Order of two Bloch levels at Γ in a face-centred cubic lattice with space group Fm3̄m

A particle in the infinite continuum has H = −∇² + V, with

V = −1.5 C₁ − 0.8 C₂ − 2 C₃
C₁ = cos 2x + cos 2y + cos 2z
C₂ = cos(2x + 2y) + cos(2x − 2y) + cyclic
C₃ = cos 3x cos y cos z + cyclic

Lengths are in units of a/2π and energies of (2πħ/a)²/2m, for a cube of side a. Reciprocal vectors G = (h, j, l) have integer entries that are all even or all odd, and |G|² = h² + j² + l².

At Bloch vector k = (0, 0, 0), sector A is even under (x, y, z) → (z, y, x) and (y, x, z), and odd under (−x, y, z). Sector B is even under (−x, y, z) and (x, z, y), and odd under (x, −y, z). Bound their lowest levels, E_A and E_B, and Δ = E_B − E_A. “+ cyclic” adds the two images, under x → y → z → x, of all the terms before it in its sum.

Bounds are rounded outwards (lower ones down, upper ones up), and each term in a sum's upper bound is rounded up. Percentages, and bounds on Δ for this V, come from the printed numbers.

Term by term, V ≥ v = −(1.5×3 + 0.8×6 + 2×3) = −15.3.

Sector A has symmetrized waves of kinetic energy 3, 11, 12, …, of which five are needed.

function | kinetic energy t | mean square
f₁ = sin x sin y sin z | 3 | 1/8
f₂ = sin 3x sin y sin z + cyclic | 11 | 3/8
f₃ = sin 2x sin 2y sin 2z | 12 | 1/8
f₄ = sin 3x sin 3y sin z + cyclic | 19 | 3/8
f₅ = sin 4x sin 2y sin 2z + cyclic | 24 | 3/8

C₁f₁ = −(3/2) f₁ + (1/2) f₂
C₂f₁ = (3/2) f₁ − f₂ + (1/2) f₄
C₃f₁ = −(3/8) f₃ + (1/8) f₅
Vf₁ = 1.05 f₁ + 0.05 f₂ + 0.75 f₃ − 0.4 f₄ − 0.25 f₅

So f₁ has energy θ = 3 + 1.05 = 4.05, and squared couplings (after normalization) w₂ = 0.05²×3 = 0.0075, w₃ = 0.75² = 0.5625, w₄ = 0.4²×3 = 0.48 and w₅ = 0.25²×3 = 0.1875. W = V − v is nonnegative with mean 16.35 in f₁, so Cauchy–Schwarz gives W ≥ |Wf₁⟩⟨Wf₁|/⟨f₁, Wf₁⟩ (Aronszajn). This rank-one term lifts the lowest level of −∇² + v from −12.3 to at least E, for any E between that and the next level, −4.3, at which Σ w/(t + v − E) ≤ 16.35²/(E + 12.3) − 16.35. At E = −4.31 the left side is 0.0075/0.01 + 0.5625/1.01 + 0.48/8.01 + 0.1875/13.01 ≤ 0.750 + 0.557 + 0.060 + 0.015 = 1.382 and the right is at least 17.107, so E_A ≥ −4.31. V averages 0 in f₃, so f₁ + u f₃ has energy (4.05 + 1.5 u + 12 u²)/(1 + u²), and u = −0.094 gives E_A ≤ 3.98.

Sector B starts at t = 3, 8, 11, …, of which ten are needed.

function | t | mean square
g₁ = cos x sin y sin z | 3 | 1/8
g₂ = sin 2y sin 2z | 8 | 1/4
g₃ = cos 3x sin y sin z | 11 | 1/8
g₄ = cos x sin 3y sin z + cos x sin y sin 3z | 11 | 1/4
g₅ = cos 2x sin 2y sin 2z | 12 | 1/8
g₆ = cos 3x sin 3y sin z + cos 3x sin y sin 3z | 19 | 1/4
g₇ = cos x sin 3y sin 3z | 19 | 1/8
g₈ = sin 4y sin 2z + sin 2y sin 4z | 20 | 1/2
g₉ = cos 4x sin 2y sin 2z | 24 | 1/8
g₁₀ = cos 2x sin 4y sin 2z + cos 2x sin 2y sin 4z | 24 | 1/4

C₁g₁ = −(1/2) g₁ + (1/2) g₃ + (1/2) g₄
C₂g₁ = −(1/2) g₁ − g₃ + (1/2) g₆ + (1/2) g₇
C₃g₁ = −(1/4) g₂ − (1/8) g₅ + (1/8) g₈ + (1/8) g₉ + (1/8) g₁₀
Vg₁ = 1.15 g₁ + 0.5 g₂ + 0.05 g₃ − 0.75 g₄ + 0.25 g₅ − 0.4 g₆ − 0.4 g₇ − 0.25 g₈ − 0.25 g₉ − 0.25 g₁₀

Here θ = 3 + 1.15 = 4.15, and w₂ = 0.5²×2 = 0.5, w₃ = 0.05² = 0.0025, w₄ = 0.75²×2 = 1.125, w₅ = 0.25² = 0.0625, w₆ = 0.4²×2 = 0.32, w₇ = 0.4² = 0.16, w₈ = 0.25²×4 = 0.25, w₉ = 0.25² = 0.0625 and w₁₀ = 0.25²×2 = 0.125. Now W has mean 16.45, and E = −7.32 lies between −12.3 and −7.3. The sum is 0.5/0.02 + 1.1275/3.02 + 0.0625/4.02 + 0.48/11.02 + 0.25/12.02 + 0.1875/16.02 ≤ 25.000 + 0.374 + 0.016 + 0.044 + 0.021 + 0.012 = 25.467, against 16.45²/4.98 − 16.45 ≥ 37.887, so E_B ≥ −7.32. V averages 0 in g₄, so g₁ + u g₄ has energy (4.15 − 3 u + 22 u²)/(1 + 2 u²), and u = 0.11 gives E_B ≤ 3.99.

So far −11.3 ≤ Δ ≤ 8.3, which leaves the order open. Now let P project on a sector's n functions of least kinetic energy, listed above or not. Ritz's upper bound ignores the rest. Schur's lower bound keeps the couplings to them, but lowers V to −15.3 among them. Aronszajn's lowers W = V + 15.3 ≥ 0 to WP(PWP)⁻¹PW, and also bounds the second level, which Temple's inequality needs.

sector | n | Ritz (upper) | Schur | Aronszajn | Temple | (upper − best lower)/splitting | time
A | 1 | 4.05 | −4.31 | −4.31 | no bound | 4686% | 5 ms
A | 3 | 3.98 | 3.04 | 3.08 | 2.86 | 504% | 5 ms
A | 7 | 3.93944 | 3.93919 | 3.93919 | 3.93856 | 0.14% | 5 ms
A | 17 | 3.93929345 | 3.93929288 | 3.93929289 | 3.93928912 | 0.00031% | 5 ms
B | 1 | 4.15 | −7.35 | −7.32 | no bound | 6429% | 4 ms
B | 4 | 3.85 | −3.43 | −3.34 | no bound | 4030% | 4 ms
B | 10 | 3.7632 | 3.7585 | 3.7588 | 3.7466 | 2.5% | 5 ms
B | 22 | 3.76133 | 3.76067 | 3.76069 | 3.75653 | 0.36% | 6 ms
B | 50 | 3.7608891 | 3.7608870 | 3.7608870 | 3.7608537 | 0.0012% | 11 ms

Hence −0.17840645 ≤ Δ ≤ −0.17840379, and B is lower. Among all the levels at this k (uncertified), E_A is band 13 and E_B is shared by bands 10 to 12.

First-order perturbation theory gives Δ = 0.1, with the wrong sign. Second order gives 4.05 − 0.0075/8 − 0.5625/9 − 0.48/16 − 0.1875/21 ≈ 3.9476 for A, which is provably too high, by about 4.7% of |Δ|. For B it gives 4.15 − 0.5/5 − 1.1275/8 − 0.0625/9 − 0.48/16 − 0.25/17 − 0.1875/21 ≈ 3.8485, which is provably too high, by about 49% of |Δ|.

By Hellmann–Feynman, ⟨C⟩ is a level's slope in that term's amplitude. The means in the converged states are uncertified, and the last column is proved.

term | mean in f₁ | in state A | in g₁ | in state B | Δ without the term
C₁ | −3/2 | −1.48 | −1/2 | −0.21 | [1.66, 1.67]
C₂ | 3/2 | 1.56 | −1/2 | −0.37 | [−1.53, −1.52]
C₃ | 0 | 0.08 | 0 | 0.16 | [−0.0878, −0.0877]

Removing C₁ reverses the order.